Particular solutions in a convex pentagon

The vertices are A(0, 0), B(1, 0), C(5, 1), D(4, 3) and E(1, 2), anticlockwise. Enclose the lowest eigenvalues of the continuum −∇² with hard walls.

Bounds are rounded outwards (lower ones down, upper ones up), and the relative error ε is rounded up.

In polar coordinates about a corner, with θ = 0 on the next side and continuous across the polygon, write [ν] = J_ν(1.73r) sin νθ. If ν is a multiple of 180°/angle, this vanishes on both adjacent sides. The sum u of the terms below solves −∇²u = 1.73²u exactly, and is fitted to be small on the walls. Every fit starts from an accurate finite-element estimate of the level.

corner | angle | terms | r, θ at (2.6, 1.4) | value there
A | 63.43° | −0.87[2.838] | 2.953, 28.3° | −0.265
B | 165.96° | 0.23[1.085] + 0.3[2.169] + 0.39[3.254] − 1.03[4.338] + 1.15[5.423] | 2.126, 27.1° | 0.148
C | 77.47° | −0.01[2.323] + 0.44[4.647] | 2.433, 54.0° | −0.089
D | 98.13° | 1.83[1.834] + 0.83[3.669] + 0.52[5.503] | 2.126, 30.4° | 0.838
E | 135° | 1.19[4/3] + 0.13[8/3] − 0.22[4] + 0.17[16/3] | 1.709, 96.0° | 0.373

side | u at its midpoint, corner by corner | proved bound on its size along the side
AB | −0.0051 − 0.0995 + 0.0979 = −0.0067 | 0.0076
BC | −0.1067 + 0.0804 + 0.0169 = −0.0094 | 0.013
CD | 0.1879 + 0.0976 − 0.2878 = −0.0023 | 0.0089
DE | −0.0135 − 0.0556 + 0.0665 = −0.0026 | 0.0097
EA | 0.0292 − 0.0563 + 0.0165 = −0.0106 | 0.012

On the disc of radius 0.95 about (2.6, 1.4), the angular mean of u is 1.005 J₀(1.73r), whose square integrates to 1.005²π×0.95²(J₀² + J₁²), with J₀ = 0.431 and J₁ = 0.574 at the rim. So ‖u‖ ≥ 1.21. Then ε = (wall maximum)√area/‖u‖ ≤ 0.013√8.5/1.21 ≤ 0.032, and Moler–Payne puts a level between 1.73²/(1 ± ε), in [2.90, 3.10]. It is λ₁, since finite elements prove λ₂ ≥ 4.78. Longer sums, with the wavenumber refitted, give:

terms | relative error ε | lower | upper | time
16 | 0.021 | 2.91 | 3.05 | 0.2 s
24 | 0.0027 | 2.969 | 2.986 | 0.2 s
32 | 0.00012 | 2.97706 | 2.97779 | 0.2 s
40 | 2.1×10⁻⁵ | 2.97736 | 2.97749 | 0.3 s
48 | 4.7×10⁻⁷ | 2.9774252 | 2.9774281 | 0.5 s

With one corner left out and all 32 terms placed at the others, ε is 0.022 without E (ν = 4/3), 0.0064 without B (ν = 1.085), 0.0027 without D (ν = 1.834), 0.0011 without C (ν = 2.323) and 0.00018 without A (ν = 2.838).

Higher levels are enclosed in the same way, and numbered by finite-element bounds on their neighbours.

level | the one before ≤ | the next ≥ | ε, 48 terms | enclosure
2 | 2.98 | 7.60 | 2.8×10⁻⁶ | 4.819324 to 4.819352
3 | 4.82 | 9.82 | 2.5×10⁻⁵ | 7.69065 to 7.69104
4 | 7.70 | 10.9 | 1.6×10⁻⁶ | 9.986898 to 9.986931